Pairing of 26 active electrons in shells of a cubic grain: quasi-spin bounds

Above five frozen levels, the model keeps six levels at ε = 0, 3, 4, 5, 7, 8 (in model units), with room for 6, 3, 3, 3, 6, 3 time-reversed pairs. Of the 26 electrons, one in level 1 and one in level 6 stay unpaired (seniority 2), and their fixed energy 8 is left out. With p_j pairs in level j, and S₊ = Σ S_j₊ creating a pair in any state,
H = 6 p₂ + 8 p₃ + 10 p₄ + 14 p₅ + 16 p₆ − G S₊S₋, G = 0.6.
Bound the lowest energy E in this sector.

Bounds are rounded outwards (lower ones down, upper ones up), and the terms that go into them to the safe side. Gaps come from the printed numbers, unless stated otherwise.

Blocking leaves Ω = 5, 3, 3, 3, 6, 2 places for 12 pairs. The levels are quasi-spins 5/2, 3/2, 3/2, 3/2, 3, 1, with S_j₊S_j₋ = p_j(Ω_j − p_j + 1). The Fermi sea p = (5, 3, 3, 1, 0, 0) gives E ≤ 52 − 0.6·(5·1 + 3·1 + 3·1 + 1·3) = 43.6. The total quasi-spin is ≤ 11, so its Casimir gives S₊S₋ ≤ 12·11 = 132 and E ≥ 52 − 0.6·132 = −27.2. The state φ that attains 132 fills each level to 6/11, and has energy (6/11)·188 − 79.2 ≤ 23.4.

Schur complement. The state φ draws 12 of 22 places without replacement, so its energy variance is (12·10/21)·[2288/22 − (188/22)²] ≤ 177.01. Orthogonal to φ the quasi-spin is ≤ 10, so S₊S₋ ≤ 11·10 and H ≥ 52 − 0.6·110 = −14. With φ's energy rounded down, the lower root of (23.34 − E)(−14 − E) = 177.01 gives E ≥ −18.3.

Cauchy–Schwarz. Here the hole ordering S₊S₋ = S₋S₊ + 2 does better. With weights w = 0.18, 0.14, 0.14, 0.15, 0.28, 0.11 of sum 1, S₋S₊ ≤ Σ S_j₋S_j₊/w_j, so H ≥ Σ f_j(p_j) − 1.2 with convex f_j:
f₁ = −(0.6/0.18)(p + 1)(5 − p), increments −10.0, −3.3, 3.3, 10.0, 16.7
f₂ = 6 p − (0.6/0.14)(p + 1)(3 − p), increments 1.7, 10.3, 18.9
f₃ = 8 p − (0.6/0.14)(p + 1)(3 − p), increments 3.7, 12.3, 20.9
f₄ = 10 p − (0.6/0.15)(p + 1)(3 − p), increments 6.0, 14.0, 22.0
f₅ = 14 p − (0.6/0.28)(p + 1)(6 − p), increments 5.4, 9.7, 14.0, 18.3, 22.6, 26.9
f₆ = 16 p − (0.6/0.11)(p + 1)(2 − p), increments 16.0, 26.9
The 12 smallest increments end at 14.0 (next: 14.0) and give p = (4, 2, 2, 2, 2, 0), so E ≥ −16.67 − 0.86 + 3.14 + 8 + 2.28 − 10.91 − 1.2 ≥ −16.3.

Two-level pieces. Write H as a sum of five pieces, each with one step of the spectrum and a share of G, so that E is at least the sum of their minima. With q pairs above level k, a piece is tridiagonal in q, for two quasi-spins that Perron–Frobenius makes maximal.
k | piece | quasi-spins | q | lowest ≥
1 | 6 q − 0.192 S₊S₋ | 5/2, 17/2 | 7 to 12 | 23.57
2 | 2 q − 0.096 S₊S₋ | 4, 7 | 4 to 12 | 0.23
3 | 2 q − 0.108 S₊S₋ | 11/2, 11/2 | 1 to 11 | −4.67
4 | 4 q − 0.198 S₊S₋ | 7, 4 | 0 to 8 | −13.58
5 | 2 q − 0.006 S₊S₋ | 10, 1 | 0 to 2 | −0.66
Piece 1 has diagonal (26.256, 31.104, 36.72, 43.104, 50.256, 58.176) and off-diagonal −0.192·(20, √648, √720, √616, √360). Shifted by −23.57, its pivots are 2.69, 2.04, 1.46, 1.41, 10.6, 33 > 0.
Piece 5 has diagonal (−0.648, 1.328, 3.328) and off-diagonal −0.006·(√216, √220). Shifted by 0.66, its pivots are 0.0120, 1.34, 4.0 > 0.
Summing all five, E ≥ 4.8.

Barta. No off-diagonal element of H is positive, so E is at least the least local energy Hψ/ψ of any ψ > 0. With the amplitude Π x_j^p_j on each placement of the 12 pairs, Hψ/ψ = Σ 2ε_j p_j − G[12 + (Σ p_j/x_j)(Σ (Ω_j − p_j) x_j)]. For x = 1, 0.741, 0.695, 0.57, 0.401, 0.368, the five lowest of the 884 fillings p and the highest are
(5, 0, 0, 0, 6, 1): 100 − 0.6·(12 + 22.68·6.386) ≥ 5.89
(1, 0, 0, 3, 6, 2): 146 − 0.6·(12 + 26.661·8.308) ≥ 5.90
(5, 1, 0, 0, 6, 0): 90 − 0.6·(12 + 21.31213·6.013) ≥ 5.91
(5, 3, 0, 0, 4, 0): 74 − 0.6·(12 + 19.024·5.333) ≥ 5.92
(5, 3, 3, 1, 0, 0): 52 − 0.6·(12 + 15.12·4.282) ≥ 5.95
(0, 3, 3, 3, 1, 2): 118 − 0.6·(12 + 21.557·7.005) ≥ 20.19
So E ≥ 5.89.

The projected BCS state (S₁₊ + 0.66 S₂₊ + 0.56 S₃₊ + 0.48 S₄₊ + 0.34 S₅₊ + 0.3 S₆₊)¹²|blocked⟩/12! has a squared norm of about 1.00, the t¹² coefficient of (1 + t)⁵ (1 + 0.4356 t)³ (1 + 0.3136 t)³ (1 + 0.2304 t)³ (1 + 0.1156 t)⁶ (1 + 0.09 t)². It has ⟨p⟩ ≈ 4.14, 2.01, 1.77, 1.53, 2.00, 0.556 and, from unrounded values, Σ 2ε_j⟨p_j⟩ ≤ 78.362 and ⟨S₊S₋⟩ ≥ 112.7962, so E ≤ 78.362 − 0.6·112.7962 ≤ 10.685. Barta's least and greatest local energies Hψ/ψ for a converged ψ > 0 (884 components, 50 ms) give 10.663 ≤ E ≤ 10.664, with ⟨p⟩ ≈ 4.14, 2.01, 1.77, 1.51, 2.02, 0.542. That upper bound is a gain of 32.936 on the sea, of which this projected state misses 0.064%.

The column G = 0.6 gives the gap from each lower bound above to 10.664, as a share of that gain. The other two use their own gains, and retuned, unrounded bounds.
method | G = 0.15 | G = 0.6 | G = 2.4 | time
Casimir | 1503% | 115% | 20% | <1 ms
Schur | 1520% | 88% | 3.8% | <1 ms
Cauchy–Schwarz | 438% | 82% | 46% | 50 ms
two-level pieces | 279% | 18% | 0.80% | 0.1 s
Barta | 220% | 14% | 0.73% | 50 ms